Rydberg blockade on an 11-site fragment of the body-centred cubic lattice, at detuning Δ = 2

Among 11 atoms, the blockaded pairs are 1–5, 1–7, 2–5, 2–6, 2–7, 2–8, 3–6, 3–8, 4–7, 4–8, 5–9, 6–10, 7–9, 7–11, 8–10, 8–11. No such pair may be doubly excited. In units of half the Rabi frequency, H = −Σ σˣᵢ − Δk on the allowed configurations, where k counts excited atoms and Δ = 2. Bound the lowest energy E₀.

Bounds, including those on Hψ/ψ, ⟨k⟩ and the cliques' levels, are rounded outwards (lower ones down, upper ones up). Widths come from the printed bounds.

Keeping the blockade only inside the cliques {1,7}, {2,5}, {3,6}, {4,8}, {9}, {10}, {11} enlarges the space, which can only lower the energy. Each clique is then a superatom whose drive grows as √size, with lowest level −(2 + √(4 + 4×2))/2 > −2.733 and −(2 + √(4 + 4×1))/2 > −2.415, so E₀ ≥ −4×2.733 − 3×2.415 = −18.177.

Off-diagonal elements are ≤ 0, so E₀ ≥ min Hψ/ψ for any ψ > 0 (Barta). The N(k) configurations with k excitations leave at most F(k) atoms free to be excited. Take ψ = 1.65ᵏ. Then Hψ/ψ (last column) is lowest for an excited set that leaves the most free:
k | N | such a set | its free atoms | F | −k/1.65 − 2k − 1.65F ≥
0 | 1 | {} | {1…11} | 11 | −18.15
1 | 11 | {1} | {2,3,4,6,8,9,10,11} | 8 | −15.81
2 | 39 | {1,9} | {2,3,4,6,8,10,11} | 7 | −16.77
3 | 59 | {1,4,9} | {2,3,6,10,11} | 5 | −16.07
4 | 47 | {1,4,9,11} | {2,3,6,10} | 4 | −17.03
5 | 23 | {1,2,3,4,9} | {10,11} | 2 | −16.34
6 | 7 | {1,2,3,4,9,10} | {11} | 1 | −17.29
7 | 1 | {1,2,3,4,9,10,11} | {} | 0 | −18.25
So this ψ gives E₀ ≥ −18.25. From above, ψ = 2.7ᵏ weights the rows by N×7.29ᵏ, mostly k = 4 (4.8%), k = 5 (17.1%), k = 6 (37.8%) and k = 7 (39.4%). The unrounded weights give ⟨k⟩ ≥ 6.100, so E₀ ≤ −(2 + 2/2.7)⟨k⟩ ≤ −16.71.

Now let ψ be any function of k. Barta gives E₀ ≥ −17.1 if every ratio r(k) = ψ(k+1)/ψ(k) has F(k)r(k) ≤ 17.1 − 2k − k/r(k−1). Rounding each down:
  r(0) = 17.1/11 → 1.554
  r(1) = (17.1 − 2 − 1/1.554)/8 → 1.807
  r(2) = (17.1 − 4 − 2/1.807)/7 → 1.713
  r(3) = (17.1 − 6 − 3/1.713)/5 → 1.869
  r(4) = (17.1 − 8 − 4/1.869)/4 → 1.739
  r(5) = (17.1 − 10 − 5/1.739)/2 → 2.112
  r(6) = (17.1 − 12 − 6/2.112)/1 → 2.259
and finally 17.1 − 14 − 7/2.259 ≈ 0.0013 ≥ 0. This is a tridiagonal eigenproblem with squared off-diagonals (k+1)F(k) = 11, 16, 21, 20, 20, 12, 7. Rayleigh's upper bound replaces F(k) by its mean (k+1)N(k+1)/N(k), giving 11, 2²×39/11 ≈ 14.2, 3²×59/39 ≈ 13.6, 4²×47/59 ≈ 12.7, 5²×23/47 ≈ 12.2, 6²×7/23 ≈ 11.0, 7²×1/7 ≈ 7.00.

Or each excited atom brings its own factor:
atoms | neighbours | factor | true occupation ≈
1, 3, 9, 10 | 1: {5,7} | 2.2 | 0.85
4, 11 | 4: {7,8} | 2.2 | 0.85
5, 6 | 5: {1,2,9} | 0.44 | 0.0001
2 | 2: {5,6,7,8} | 2.2 | 0.85
7, 8 | 7: {1,2,4,9,11} | 0.44 | <0.0001
Of the 188 configurations, none is worse than the first of these three:
  {1,2,3,4,9,10,11} excited, none free: −14 − 7/2.2 ≥ −17.182
  none excited, all free: −7×2.2 − 4×0.44 ≥ −17.160
  {5,6,7,8} excited, none free: −8 − 4/0.44 ≥ −17.091
So E₀ ≥ −17.182, against −18.25 with one factor.

Barta's and Rayleigh's bounds, each optimized separately, with parameters counted after symmetry and widths relative to the 2.90074 that driving provably gains below −14:
  ψ(k), from the two tridiagonal eigenvalues (7 parameters): [−17.0990, −16.7269], 13%
  a factor per excited atom (5 parameters): [−17.1754, −16.9007], 9.5%
  × a function of k (11 parameters): [−16.9230, −16.9007], 0.77%
  × a factor per free atom (16 parameters, 0.1 s): [−16.9032, −16.9007], 0.086%
  × second-neighbour pair factors (23 parameters): [−16.90085, −16.90074], 0.0038%
  eigenvector (all 188 configurations): [−16.90075, −16.90074]

Elsewhere ψ(k) gives [−2.40, −2.30] at Δ = −4, [−7.97, −6.66] at Δ = 0 and [−140.35, −140.34] at Δ = 20. For large Δ the ends approach −7Δ − 7/Δ and −7Δ − 7.00/Δ.